Ground state of 27 particles with the Coulomb repulsion 1/r on a spherical cap

27 identical classical particles lie on the part z ≥ −1/2 of the sphere ρ² + z² = 1 (ρ is the distance from the z axis). Each of the 351 pairs adds v = 1/r, with r the straight-line distance. Enclose the lowest energy E₀ over all configurations.

Bounds are rounded outwards (lower ones down, upper ones up). Gaps come from the printed bounds, and shares of the gap are rounded so that they add up.

The tangent in r² at r = 1.44 gives v ≥ 1.0416 − 0.16745r² (rounded outwards). All points lie in a ball of squared radius 1, so Σ_pairs r² ≤ 729, and E₀ ≥ 243.5. A regular 27-gon at ρ = 1 has the distances 0.232, 0.461, 0.684, 0.898, 1.099, 1.286, 1.455, 1.604, 1.732, 1.836, 1.916, 1.97, 1.997. Unrounded, they give v = 4.31, 2.17, 1.46, 1.11, 0.910, 0.778, 0.687, 0.623, 0.577, 0.545, 0.522, 0.508, 0.501, so E₀ ≤ 397.

The best of 600 numerical descents (point group Cs), with its particles grouped by place on the meridian, and with distances and energies from the unrounded positions:
particles | ρ | z | azimuths φ (°) | nearest r | Σv within
1 | 0.002 | 1 | 307 | 0.765 | 0
7 | 0.71 to 0.72 | 0.69 to 0.71 | 50 101 153 204 256 307 358 | 0.617 | 22.665
9 | 0.993 | 0.11 to 0.13 | 8 48 87 127 167 206 245 286 328 | 0.64 to 0.68 | 30.149
10 | 0.866 | −0.5 | 0 36 72 109 145 181 218 254 289 325 | 0.52 to 0.54 | 44.605
Pairs between rows add 9.074 (1 with 2), 6.784 (1 with 3), 5.774 (1 with 4), 54.748 (2 with 3), 44.466 (2 with 4), 74.795 (3 with 4). The total, verified and rounded up, gives E₀ ≤ 293.06.

Let K(x, x′) = Σ_m K_m(s, s′) cos m(φ − φ′), s being the place on the meridian. If each K_m is a positive semidefinite form in a few functions of s, then Σ_ij K, with i = j included, is a sum of squares. Subtracting it and sharing the one-body terms among the pairs gives E₀ ≥ 351 min [v − 2K(x, x′) + W(x) + W(x′)] with W = −K(x, x)/26. With functions adapted to the trial configuration above, a semidefinite program picks K at sampled positions, and the minimum is then bounded rigorously on small cells that cover all positions. Its dual, the relaxed optimum, is a pair distribution that no configuration need have. The table gives its (uncertified) particle count and mean z in zones cut midway between the rows above. Gaps are relative to 27a|v′(a)| = 43.8, with a = 0.617 the median nearest distance.
functions for m = 0, 1, … | relaxed optimum | lower bound | gap | seconds
4 3 2 1 | 0.53 at 0.99, 8.62 at 0.63, 3.93 at 0.32, 13.92 at −0.5 | 276.5 | 38% | 4.3
5 4 3 3 2 1 | 1.42 at 0.94, 5.06 at 0.67, 8.69 at 0.27, 11.83 at −0.49 | 287.42 | 13% | 4.4
7 6 5 5 4 3 2 1 1 | 1 at 0.99, 6.34 at 0.71, 8.82 at 0.17, 10.84 at −0.5 | 291.94 | 2.6% | 5.1
10 8 8 7 7 6 5 5 4 3 2 1 | 1.14 at 0.98, 6.59 at 0.7, 9.2 at 0.13, 10.07 at −0.5 | 292.90 | 0.37% | 9.7
12 11 10 9 9 8 7 7 6 5 5 4 3 2 1 | 1.05 at 0.99, 6.52 at 0.71, 9.32 at 0.14, 10.11 at −0.5 | 292.94 | 0.27% | 19

A harmonic costs nothing on a thin ring where its own sum vanishes. On the trial's largest row, the unrounded angles give Σ_ij cos m(φ − φ′) = 0.01, 0.001, 7×10⁻⁶, 5×10⁻⁶, 3×10⁻⁵, 1×10⁻⁵, 0.0002, 0.01, 0.52, 98.7, 0.73, 0.05, 2×10⁻⁵, 6×10⁻⁵ for m = 1 to 14. Of the best kernel's gap of 0.12 (with shares from unrounded values), 45% is the trial's Σ_ij K, led by m = 0 (24%), m = 10 (7%), m = 9 (6%) and m = 7 (4%). Passing from sampled positions to whole cells loses 37%, and the rest is pairs above the minimum.

The number n of particles with z > cos(17π/48) ≈ 0.442 is 8 in the trial and 7.57 in the best kernel's relaxed optimum. Once n is fixed, pairs with two, one or no particles there can have separate minima. For n = 8 a new kernel gives 28 × 0.83608 + 152 × 0.8351 + 171 × 0.83389 ≥ 292.94. One more kernel is made for n = 0 to 7 together and one for n = 9 to 27 together (51 s in all), and each n takes the best bound from any kernel, the earlier ones included:
n | E, at least
0 to 5 | 293.13
6 | 293.05
7 | 292.97
8 | 292.94
9 | 292.98
10 | 293.04
11 to 27 | 293.11
Bounds above 293.06 rule out all but n = 6 to 10 for a ground state. In all, 292.94 ≤ E₀ ≤ 293.06, a gap of 0.27% against the tangent's 113%.